Quantum Max Cut on a 4-regular graph with 9 vertices and 18 edges, with weights

On 9 qubits, hᵢⱼ = (1 − SWAPᵢⱼ)/2 projects on a singlet. Bound the top eigenvalue λ of Σ w hᵢⱼ over the 18 edges:
w = 3 on 5–6, 6–8, 8–9
w = 2 on 1–2, 1–4, 2–3, 3–4, 5–7, 6–7, 7–8, 7–9
w = 1 on 1–3, 1–6, 2–5, 2–9, 3–8, 4–5, 4–9

Bounds are rounded outwards (lower ones down, upper ones up). Percentages come from the printed bounds, and the share of λ that the matching achieves is rounded down.

Any state's score bounds λ from below. A maximum cut, {1,3,5,8,9} | {2,4,6,7}, misses 1–3, 3–8, 6–7, 8–9, and scores 25/2 as a product state. Singlets on the matching 1–2, 3–4, 5–6, 8–9 leave 1/4 on the other edges, and score 10 + 22/4 = 15.5.

From above, a star of d edges has Σh ≤ (d+1)/2, so the positive parts of 2⟨h⟩ − 1 form a fractional matching. Its dual, yᵢ + yⱼ ≥ w with y = 2 on {1,3}, 3/2 on {5,6,8,9} and 1/2 on {7} (0 elsewhere), gives λ ≤ (32 + 10.5)/2 = 21.25.

Squares of Hermitian operators are nonnegative, and expand by h² = h and {hᵢⱼ, hᵢₖ} = (hᵢⱼ + hᵢₖ − hⱼₖ)/2. Images are under the 4 symmetries generated by (1 3)(5 9)(6 8) and (2 4).
  (4 − 2(h₁₂ + h₂₃) − (h₂₅ + h₂₉))² = 16 − 8(h₁₂ + h₂₃) − 4.5(h₂₅ + h₂₉) − 2h₁₃ − (h₁₅ + h₁₉ + h₃₅ + h₃₉) − 0.5h₅₉, weight 5, 2 images
  (9 − 5(h₁₂ + h₂₃) − 2(h₂₅ + h₂₉))² = 81 − 42.5(h₁₂ + h₂₃) − 20(h₂₅ + h₂₉) − 12.5h₁₃ − 5(h₁₅ + h₁₉ + h₃₅ + h₃₉) − 2h₅₉, weight 3, 2 images
  (10 − 4(h₁₆ + h₅₆) − 7h₆₈)² = 100 − 42(h₁₆ + h₅₆) − 63h₆₈ − 8h₁₅ − 14(h₁₈ + h₅₈), weight 2, 2 images
  (3 − 2(h₅₆ + h₅₇ + h₆₇))² = 9 − 6(h₅₆ + h₅₇ + h₆₇), weight 28, 2 images
The weighted sum is ≥ 0, with constant 2×5×16 + 2×3×81 + 2×2×100 + 2×28×9 = 1550. Dropping non-edges, each coefficient of −h should reach 84w:
  1–2, 1–4, 2–3, 3–4: 5×8 + 3×42.5 = 167.5, short by 0.5 each
  1–3: 2×5×2 + 2×3×12.5 = 95
  1–6, 3–8: 2×42 = 84
  2–5, 2–9, 4–5, 4–9: 5×4.5 + 3×20 = 82.5, short by 1.5 each
  5–6, 8–9: 2×42 + 28×6 = 252
  5–7, 7–9: 28×6 = 168
  6–7, 7–8: 28×6 = 168
  6–8: 2×2×63 = 252
Since h ≤ 1, λ ≤ (1550 + 8)/84 < 18.5477.

Diagonalization certifies 17.07450 ≤ λ ≤ 17.07451. Measured from the lower end, the stars are 24% off and these squares 8.6%. At level k of a hierarchy, a semidefinite program finds the best sum of squares of degree-k polynomials in Paulis or swaps:
  Pauli level 1 (17 moments): λ ≤ 23.5136, 38% off
  swap level 1 (152 moments): λ ≤ 17.5667, 2.9% off
  Pauli level 2 (152 moments): λ ≤ 17.3795, 1.8% off
  swap level 1 plus products of two edges (521 moments, 0.7 s): λ ≤ 17.07451, <0.001% off

Uncertified ⟨h⟩ at swap level 1 (in brackets, the top eigenstate), for one edge of each symmetry class: 0.70 (0.71) on 1–2, 0.05 (0.01) on 1–3, 0.44 (0.28) on 1–6, 0.45 (0.46) on 2–5, 0.63 (0.40) on 5–6, 0.59 (0.69) on 5–7, 0.25 (0.30) on 6–7, 0.71 (0.89) on 6–8. The relaxation puts 12.265 on the 36 pairs within {1…9}, where a total spin ≥ 1/2 allows (9 − 1)(9 + 3)/8 = 12. That constraint alone gives 17.3838, closing 37% of the gap.

Total spin 9/2 scores 0. For each lower total spin S, the top eigenvalue, and its bound from swap level 1 with ⟨hS²⟩ = S(S+1)⟨h⟩ imposed:
  S = 7/2, irrep [8,1], dimension 9 − 1 = 8: x/2 ≈ 6.766, where x² − 19x + 74 = 0; bound 6.766
  S = 5/2, irrep [7,2], dimension 36 − 9 = 27: 11.463; bound 11.767
  S = 3/2, irrep [6,3], dimension 84 − 36 = 48: 14.954; bound 15.368
  S = 1/2, irrep [5,4], dimension 126 − 84 = 42: 17.075; bound 17.380
Only S = 1/2 has a bound reaching λ.

By the printed squares alone, the matching achieves 15.5/18.5477 ≥ 83.5% of λ.